Infinite repulsion and resonating singlets on a graph of five sites and seven bonds

N electrons, at most one to a site, have the one-particle Hamiltonian T for each spin. Enclose the lowest eigenvalue E₀ for
  (a) T = (2c₁†c₂ − 2c₁†c₃ − 2c₁†c₄ − c₁†c₅ + c₂†c₃ + c₂†c₄ − c₃†c₄ + h.c.) − 8c₁†c₁; N = 4
  (b) T = (−c₁†c₂ − c₁†c₃ − c₁†c₄ − c₁†c₅ − c₂†c₃ − c₂†c₄ − c₃†c₄ + h.c.) − 2c₁†c₁; N = 4
  (c) T = (−c₁†c₂ − c₁†c₃ − 2c₁†c₄ − c₁†c₅ − c₂†c₃ − 2c₂†c₄ − 2c₃†c₄ + h.c.) − 2c₁†c₁ + c₂†c₂ − 6c₄†c₄; N = 4
  (d) T = (−2c₁†c₂ − 2c₁†c₃ + c₁†c₄ − 2c₁†c₅ − 4c₂†c₃ + 2c₂†c₄ + 2c₃†c₄ + h.c.) − c₁†c₁ − 6c₂†c₂ − 5c₃†c₃ + c₄†c₄ − 6c₅†c₅; N = 4

Bounds are rounded outwards (lower ones down, upper ones up). Percentages come from the rounded numbers as printed.

(a) Let P remove double occupancy, so that the Hamiltonian is H = PTP, summed over spins. For b = Σ vᵢcᵢ, the positive operator bPb†, summed over spins, acts as 2Σ vᵢ²(1 − nᵢ) minus the cross terms of b†b (Brandt and Giesekus). With b = 2c₁ − c₂ + c₃ + c₄, c₁ + c₅, the vᵢ² add to (5, 1, 1, 1, 1), and
  H = Σ bPb† − 18 + 2n₁ + 2n₂ + 2n₃ + 2n₄ + 2n₅.
Filling the four sites with the smallest coefficients gives E₀ ≥ −18 + 8 = −10.

Apply every b† of both spins to the vacuum, and then P. Each Pb† annihilates the result, since Pb†P = Pb† and b†² = 0. Up to a common factor, each b†↑b†↓ places one singlet (i,j) = (c†ᵢ↑c†ⱼ↓ + c†ⱼ↑c†ᵢ↓)/√2 with amplitude vᵢvⱼ. Two coverings of the same sites form loops together, and overlap by (−½)^(N/2 − loops). Each row collects the coverings with the same empty sites:
empty sites | state | squared norm
2 | (1,5)(3,4) | 1
3 | −(1,5)(2,4) | 1
4 | −(1,5)(2,3) | 1
This state is not zero, the squares vanish on it, and it leaves only the costliest sites empty. The bounds meet, so E₀ = −10.

(b) With b = c₁ + c₂ + c₃ + c₄, c₁ + c₅, the vᵢ² add to (2, 1, 1, 1, 1), and
  H = Σ bPb† − 12 + 2n₁ + 2n₂ + 2n₃ + 2n₄ + 2n₅.
Filling the four sites with the smallest coefficients gives E₀ ≥ −12 + 8 = −4.

The projected product has the parts
empty sites | state | squared norm
2 | (1,5)(3,4) | 1
3 | (1,5)(2,4) | 1
4 | (1,5)(2,3) | 1
This state is not zero, the squares vanish on it, and it leaves only the costliest sites empty. The bounds meet, so E₀ = −4.

(c) With b = c₁ + c₂ + c₃ + 2c₄, c₁ + c₅, the vᵢ² add to (2, 1, 1, 4, 1), and
  H = Σ bPb† − 18 + 2n₁ + 3n₂ + 2n₃ + 2n₄ + 2n₅.
Filling the four sites with the smallest coefficients gives E₀ ≥ −18 + 8 = −10.

The projected product has the parts
empty sites | state | squared norm
2 | 2(1,5)(3,4) | 4
3 | 2(1,5)(2,4) | 4
4 | (1,5)(2,3) | 1
The squares vanish on this state. Its energy is the rest of H with every nᵢ = 1, less the empty sites' coefficients averaged by these norms: ⟨H⟩ = −7 − (4·3 + 5·2)/9 = −85/9 ≤ −9.4444.

Hence −10 ≤ E₀ ≤ −9.4444, a gap of 38% of the trial energy's depth below the best single configuration (at −8). Numerically (uncertified) E₀ ≈ −9.5380, so the lower bound has 83% of the slack.

(d) With b = c₁ + 2c₂ + 2c₃ − c₄, c₁ + 2c₅, the vᵢ² add to (2, 4, 4, 1, 4), and
  H = Σ bPb† − 30 + 3n₁ + 2n₂ + 3n₃ + 3n₄ + 2n₅.
Filling the four sites with the smallest coefficients gives E₀ ≥ −30 + 10 = −20.

The projected product has the parts
empty sites | state | squared norm
2 | −4(1,5)(3,4) | 16
3 | −4(1,5)(2,4) | 16
4 | 8(1,5)(2,3) | 64
So ⟨H⟩ = −17 − (16·2 + 80·3)/96 = −119/6 ≤ −19.8333.

Hence −20 ≤ E₀ ≤ −19.8333, a gap of 9.1% of the trial energy's depth below the best single configuration (at −18). Numerically E₀ ≈ −19.8536, so the lower bound has 88% of the slack.